Delsarte–Yudin and Cohn–Woo three-point bounds for 18 particles on the sphere S¹⁴ with the Yukawa repulsion exp(−3r)/r

N = 18 classical particles lie on the unit sphere in ℝ¹⁵, and r is the chord between two. The energy E sums exp(−3r)/r over all 153 pairs, and E₀ is its minimum.

Bounds are rounded outwards (lower ones down, upper ones up). The percentages that pairs and triples leave or close come from the printed bounds.

Write exp(−3r)/r as f(t), with t = x·y = 1 − r²/2. The zonal polynomials of S¹⁴ are P₁ = t, P₂ = (15t² − 1)/14, P₃ = (17t³ − 3t)/14, P₄ = (323t⁴ − 102t² + 3)/224, … By the addition theorem, each structure factor S_k = 1 + (1/9) Σ_pairs P_k(t) is a sum of squares. For h = Σ c_k P_k,
E = 162 c₀ − 9 h(1) + Σ_pairs (f − h) + 9 Σ_(k≥1) c_k S_k,
so E₀ ≥ 162 c₀ − 9 h(1) if h ≤ f and c₁, c₂, … ≥ 0.

Where should h touch f? The uniform moments are ⟨t^j⟩ = 0, 1/15, 0, … If S₁ to S_m vanished, a particle's 17 partners would have Σ t^j = 18⟨t^j⟩ − 1 = −1, 1/5, −1, … up to j = m. Rule m, the Gauss or Radau quadrature for these sums, puts w partners at each root t of a polynomial. As f's derivatives are nonnegative, its Hermite interpolant there is an h ≤ f. Each has c_k ≥ 0, and proves E₀ ≥ 9 Σ w f. The last column is the rule's own 1 + Σ w P_(m+1)(t), which no real configuration can make negative. All entries are calculated from the unrounded t and w.
m | polynomial | t (w) | f(t) | lower bound | S_(m+1)
1 | 17t + 1 | −1/17 (17) | 0.008732 | 1.3359 | −0.15
2 | (t + 1)(20t + 1) | −1 (0.16), −1/20 (16.84) | 0.001239, 0.008930 | 1.3553 | 1.0
At m = 3, 5t² + 35t + 2 has a root outside (−1, 1). Rule 2 has S₄ = 1.4, S₅ = 0.79, S₆ = 1.1, S₇ = 0.86, S₈ = 1.2, and nothing negative up to k = 14, so by duality those degrees add nothing.

For an explicit h of degree 2, round the nodes to −1, −0.05, −0.05 (doubled where h is tangent). Calculated unrounded and shown to 6 decimals, f's divided differences are
order 0: 0.001239, 0.00893, 0.00893
order 1: 0.008095, 0.022738
order 2: 0.015414
h = 0.001239 + 0.008095(t + 1) + 0.015414(t + 1)(t + 0.05)
= 0.010105 + 0.02428t + 0.015414t²
= 0.011133 + 0.02428 P₁ + 0.014386 P₂.
Here f − h = (t + 1)(t + 0.05)² f⁽³⁾(ξ)/6 ≥ 0, h(1) = 0.049799 and E₀ ≥ 1.355.

Could real particles follow rule 2? Call its shells A, B. The polynomials ℓ_a = Σ ℓ_ak P_k that are 1 on shell a and 0 on the others are −0.0526 − 1.0526 P₁, 1.0526 + 1.0526 P₁. Sums of their products would be uniform averages, so a pair in shell c, at t, would carry 18 Σ ℓ_ak ℓ_bk P_k(t)/n_k − ℓ_a(1)δ_bc − ℓ_b(1)δ_ac triangles with the other sides a and b, where n_k = 1, 15 counts harmonics. The table uses the unrounded t and ℓ.
ab on c | Gram determinant | count
AA on A | −4 | 0.931
AB on A | −1.103 | −1.773
BB on A | −0.01 | 18.615
AA on B | −1.103 | −0.017
AB on B | −0.01 | 0.175
BB on B | 0.992 | 15.668
The count is negative for AB on A and AA on B. The count is positive, although a negative determinant forbids the triangle, for AA on A, BB on A and AB on B.

For three distinct particles x, y, z let u = x·y, v = x·z, p = y·z − uv and q = (1 − u²)(1 − v²). The zonal polynomials of the azimuths about x become Q₀ = 1, Q₁ = p, Q₂ = (14p² − q)/13, Q₃ = (16p³ − 3pq)/13, Q₄ = (96p⁴ − 32p²q + q²)/65, Q₅ = (24p⁵ − 12p³q + pq²)/13, … Averaged over triples, M_k[i, j] = 16⟨u^i v^j Q_k⟩ + ⟨u^(i+j) (1 − u²)^k⟩ is positive semidefinite, by the same addition theorem, and the Gram determinant requires q ≥ p². A semidefinite program adds this up to total degree D, and interval arithmetic verifies its bound.
D | moments | nearest shells t (w) with w > 0.06, uncertified | lower bound | seconds
4 | 10 | −1 (0.2), −0.16 (0.8), −0.04 (16) | 1.3577 | 0.09
6 | 22 | −0.88 (0.2), −0.06 (13.8), −0.0004 (3) | 1.3605 | 0.3
8 | 40 | −0.9 (0.2), −0.22 (1), −0.04 (15.8) | 1.36484 | 0.4
10 | 66 | −0.93 (0.2), −0.16 (0.5), −0.07 (12.3), 0.02 (4) | 1.36548 | 2.1
12 | 101 | −0.95 (0.2), −0.09 (9.6), −0.01 (7), 0.09 (0.2) | 1.36549 | 2.0
14 | 146 | −0.95 (0.2), −0.08 (9.7), −0.01 (6.8), 0.07 (0.3) | 1.36550 | 3.0

The best of 1000 numerical descents has, numerically, 2 kinds of site (14 + 4). Its pairs lie at t = −1 (×2), −1/13 (×91), 0 (×60), where f = 0.001239, 0.008342, 0.01016. Its verified energy gives 1.36550 ≤ E₀ ≤ 1.37128. Random positions average 2.1650, so the correlation energy (the amount that the upper bound saves) is 0.7937. Pairs alone leave 2.0% of the correlation energy. Triples close 15.0% of that at D = 4, 32.5% at D = 6, 59.7% at D = 8, 63.7% at D = 10, 63.8% at D = 12 and 63.8% at D = 14, leaving 0.73%.

At D = 8 the gain over pairs (uncertified) falls to 18% without M₁ and 15% without M₂. It stays above 95% without any one of q ≥ p², M₀, M₃ and M₄. At D = 14, S₁ to S₄ are 0.0021, 0.025, 1.0, 1.3 in the relaxed optimum and 0, 0.088, 0.94, 1.4 in the trial. On the trial, the certificate's slack comes from M₂ (99%) and smaller terms (1%). No pair's slack can exceed the gap, so interval bounds on it show that a ground state has every r ≥ 0.54.